One electron on the bare nuclei of C₅H₉N (SMILES C=C/C=C\NC)

The 15 nuclei of C₅H₉N are fixed by this idealized Z-matrix, in bohr and degrees:
C1
C2 C1 2.55
C3 C2 2.75 C1 123
C4 C3 2.55 C2 126 C1 180
N5 C4 2.6 C3 129 C2 0
C6 N5 2.75 C4 124 C3 165
H7 C1 2.05 C2 120 C3 180
H8 C1 2.05 C2 122 C3 0
H9 C2 2.05 C1 119 H7 0
H10 C3 2.05 C2 117 C1 0
H11 C4 2.05 C3 118 C2 180
H12 N5 1.9 C4 115 C3 15
H13 C6 2.05 N5 111 C4 −70
H14 C6 2.05 N5 110 C4 170
H15 C6 2.05 N5 111 C4 50
One nonrelativistic electron in ℝ³ has H = −½Δ − Σ Zᵢ/rᵢ in atomic units. We enclose the deepest levels of this ion, C₅H₉N⁴⁵⁺.

Bounds are rounded outwards (lower ones down, upper ones up). Percentages come from the printed numbers.

Near a nucleus Z, the other 14 attract by Φ + U₁ + U₂ + …, where the multipole Uₗ has the angular mean square (Mₗrˡ)²/(2l+1), so M₁ is the field. Its 1s level should be near e = −Z²/2 − Φ. Distances are shown rounded, but all sums use them unrounded.
C1: Φ = 6/2.55 + 6/4.66 + 6/7.03 + 7/8.35 + 6/11.0 + 2×1/2.05 + 1/3.97 + 1/5.08 + 1/8.61 + 1/7.74 + 1/11.6 + 2×1/12.1 ≈ 7.797, so e ≈ −25.797. The fields, 0.92 from C2, 0.28 from C3, 0.24 from H7, 0.24 from H8 and 10 more, combine to M₁ = 1.32; M₂ = 0.458 and M₃ = 0.214.
C2: Φ = 6/2.55 + 6/2.75 + 6/4.72 + 7/5.81 + 6/8.51 + 1/3.99 + 1/4.03 + 1/2.05 + 1/4.11 + 1/6.53 + 1/5.24 + 1/9.18 + 1/9.53 + 1/9.57 ≈ 9.608, so e ≈ −27.608. The fields, 0.92 from C1, 0.79 from C3, 0.27 from C4, 0.24 from H9 and 10 more, combine to M₁ = 0.702; M₂ = 0.556 and M₃ = 0.240.
C3: Φ = 6/4.66 + 6/2.75 + 6/2.55 + 7/4.65 + 6/7.13 + 1/6.51 + 1/5.17 + 1/4.13 + 1/2.05 + 1/3.95 + 1/5.04 + 1/7.74 + 1/8.60 + 1/7.77 ≈ 10.073, so e ≈ −28.073. The fields, 0.92 from C4, 0.79 from C2, 0.32 from N5, 0.28 from C1 and 10 more, combine to M₁ = 0.987; M₂ = 0.572 and M₃ = 0.248.
C4: Φ = 6/7.03 + 2×6/4.72 + 6/2.55 + 7/2.6 + 1/8.71 + 1/7.71 + 1/5.22 + 1/3.93 + 1/2.05 + 1/3.81 + 1/5.47 + 1/6.37 + 1/5.23 ≈ 10.410, so e ≈ −28.410. The fields, 1.0 from N5, 0.92 from C3, 0.27 from C2, 0.27 from C6 and 10 more, combine to M₁ = 0.998; M₂ = 0.647 and M₃ = 0.280.
N5: Φ = 6/8.35 + 6/5.81 + 6/4.65 + 6/2.6 + 6/2.75 + 1/9.63 + 1/9.50 + 1/5.31 + 1/6.40 + 1/3.89 + 1/1.9 + 2×1/3.98 + 1/3.95 ≈ 9.625, so e ≈ −34.125. The fields, 0.89 from C4, 0.79 from C6, 0.28 from C3, 0.28 from H12 and 10 more, combine to M₁ = 0.816; M₂ = 0.524 and M₃ = 0.249.
C6: Φ = 6/11.0 + 6/8.51 + 6/7.13 + 6/4.72 + 7/2.75 + 1/12.3 + 1/12.1 + 1/7.93 + 1/8.63 + 1/4.98 + 1/3.94 + 3×1/2.05 ≈ 8.229, so e ≈ −26.229. The fields, 0.93 from N5, 0.27 from C4, 0.24 from H13, 0.24 from H14 and 10 more, combine to M₁ = 1.29; M₂ = 0.314 and M₃ = 0.231.

Cutting space into disjoint balls and their exterior, with Neumann conditions, lowers every level. For a nucleus alone in a ball of radius d, the slopes of hydrogen's regular s and p solutions at Zd give floors, in units of Z²: N (d = 0.8) has its first two levels above −0.503×49 and −0.181×49; C (d = 0.9) has its first two levels above −0.504×36 and −0.183×36; H (d = 0.6) has no level under −2.557. In N5's ball the others attract by at most Σ Z/(distance − 0.8) ≈ 6/7.55 + 6/5.01 + 6/3.85 + 6/1.8 + 6/1.95 + 1/8.83 + 1/8.70 + 1/4.51 + 1/5.60 + 1/3.09 + 1/1.1 + 2×1/3.18 + 1/3.15, which rounds up to 12.8. The exterior's potential is harmonic, so it is lowest on some ball's surface. For each ball, here are that attraction, the floors under its first two levels, and the floor under the potential on its surface.
ball | others | first | second | surface
C1 | 10.6 | −28.8 | −17.2 | −17.3
C2 | 13.3 | −31.5 | −19.9 | −20.0
C3 | 13.9 | −32.1 | −20.5 | −20.6
C4 | 14.6 | −32.8 | −21.2 | −21.3
N5 | 12.8 | −37.5 | −21.7 | −21.6
C6 | 11.4 | −29.6 | −18.0 | −18.1
H12 (the worst H) | 14.2 | −16.8 | – | −15.9
So at most 6 levels lie under ρ = −21.7, set by N5's second level, and the ground energy is at least −37.5, against −1058 for the united atom.

With that count, Temple's lower bound lies about σ²/(−21.7 − e) under the energy of a trial function with variance σ². A plain 1s has σ² ≈ M₁²/Z² + 9M₂²/2Z⁴ + 45M₃²/Z⁶. The factor 1 + Σ Uₗ(1/(lZ²) + r/((l+1)Z)), over l ≤ L, cancels those multipoles and gains about 9M₁²/4Z⁴ + 15M₂²/2Z⁶ + 525M₃²/8Z⁸.
C1: σ² ≈ 1.32²/36 + 0.458²/288 + 0.214²/1037 ≈ 0.049, and with every remainder bounded it is at most 0.050, costing 0.050/4.10 = 0.012. Polarizing gains 0.0030 + 3.4×10⁻⁵ + 1.8×10⁻⁶, and leaves σ² ≤ 0.0012, 0.00018, 0.00011 for L = 1, 2, 3.
C2: σ² ≈ 0.702²/36 + 0.556²/288 + 0.240²/1037 ≈ 0.015, and with every remainder bounded it is at most 0.015, costing 0.015/5.91 = 0.0025. Polarizing gains 0.00086 + 5.0×10⁻⁵ + 2.3×10⁻⁶, and leaves σ² ≤ 0.0013, 8.7×10⁻⁵, 1.7×10⁻⁵ for L = 1, 2, 3.
C3: σ² ≈ 0.987²/36 + 0.572²/288 + 0.248²/1037 ≈ 0.028, and with every remainder bounded it is at most 0.029, costing 0.029/6.37 = 0.0046. Polarizing gains 0.0017 + 5.3×10⁻⁵ + 2.4×10⁻⁶, and leaves σ² ≤ 0.0014, 0.00012, 3.7×10⁻⁵ for L = 1, 2, 3.
C4: σ² ≈ 0.998²/36 + 0.647²/288 + 0.280²/1037 ≈ 0.029, and with every remainder bounded it is at most 0.030, costing 0.030/6.71 = 0.0045. Polarizing gains 0.0017 + 6.7×10⁻⁵ + 3.1×10⁻⁶, and leaves σ² ≤ 0.0017, 0.00015, 4.2×10⁻⁵ for L = 1, 2, 3.
N5: σ² ≈ 0.816²/49 + 0.524²/534 + 0.249²/2614 ≈ 0.014, and with every remainder bounded it is at most 0.015, costing 0.015/12.4 = 0.0012. Polarizing gains 0.00062 + 1.8×10⁻⁵ + 7.1×10⁻⁷, and leaves σ² ≤ 0.00058, 3.5×10⁻⁵, 5.9×10⁻⁶ for L = 1, 2, 3.
C6: σ² ≈ 1.29²/36 + 0.314²/288 + 0.231²/1037 ≈ 0.047, and with every remainder bounded it is at most 0.048, costing 0.048/4.53 = 0.011. Polarizing gains 0.0029 + 1.6×10⁻⁵ + 2.1×10⁻⁶, and leaves σ² ≤ 0.00073, 0.00017, 9.8×10⁻⁵ for L = 1, 2, 3.

Lehmann's method treats the 6 functions together: if (H−λ)(H−ρ) is negative on the span of m of them, m levels lie between λ and ρ. Terms between sites are bounded by Cauchy–Schwarz. This and Ritz's upper bounds take 0.9 s of interval arithmetic. The table has each level's enclosure without polarization, its widths before rounding as L grows, and the best enclosure.
level | near | L=0 | widths at L=1, 2, 3 | best | width/Φ
1 | N5 | [−34.1264, −34.1252] | 5×10⁻⁵, 3×10⁻⁶, 5×10⁻⁷ | [−34.1258663, −34.1258657] | 6×10⁻⁶%
2 | C4 | [−28.4149, −28.4104] | 0.0002, 3×10⁻⁵, 1×10⁻⁵ | [−28.41230, −28.41228] | 0.0002%
3 | C3 | [−28.0776, −28.0730] | 0.0002, 2×10⁻⁵, 9×10⁻⁶ | [−28.074816, −28.074805] | 0.0001%
4 | C2 | [−27.6104, −27.6078] | 0.0002, 2×10⁻⁵, 4×10⁻⁶ | [−27.608725, −27.608720] | 5×10⁻⁵%
5 | C6 | [−26.240, −26.228] | 0.0002, 4×10⁻⁵, 2×10⁻⁵ | [−26.23168, −26.23165] | 0.0004%
6 | C1 | [−25.810, −25.797] | 0.0003, 4×10⁻⁵, 2×10⁻⁵ | [−25.80028, −25.80025] | 0.0004%

The C levels spread over at least 2.61, from C4 up to C1. To more digits C1's e is in [−25.7971532, −25.7971531], so level 6 lies between 0.00309 and 0.00313 below it. The balls' −37.5 was 9.9% too low.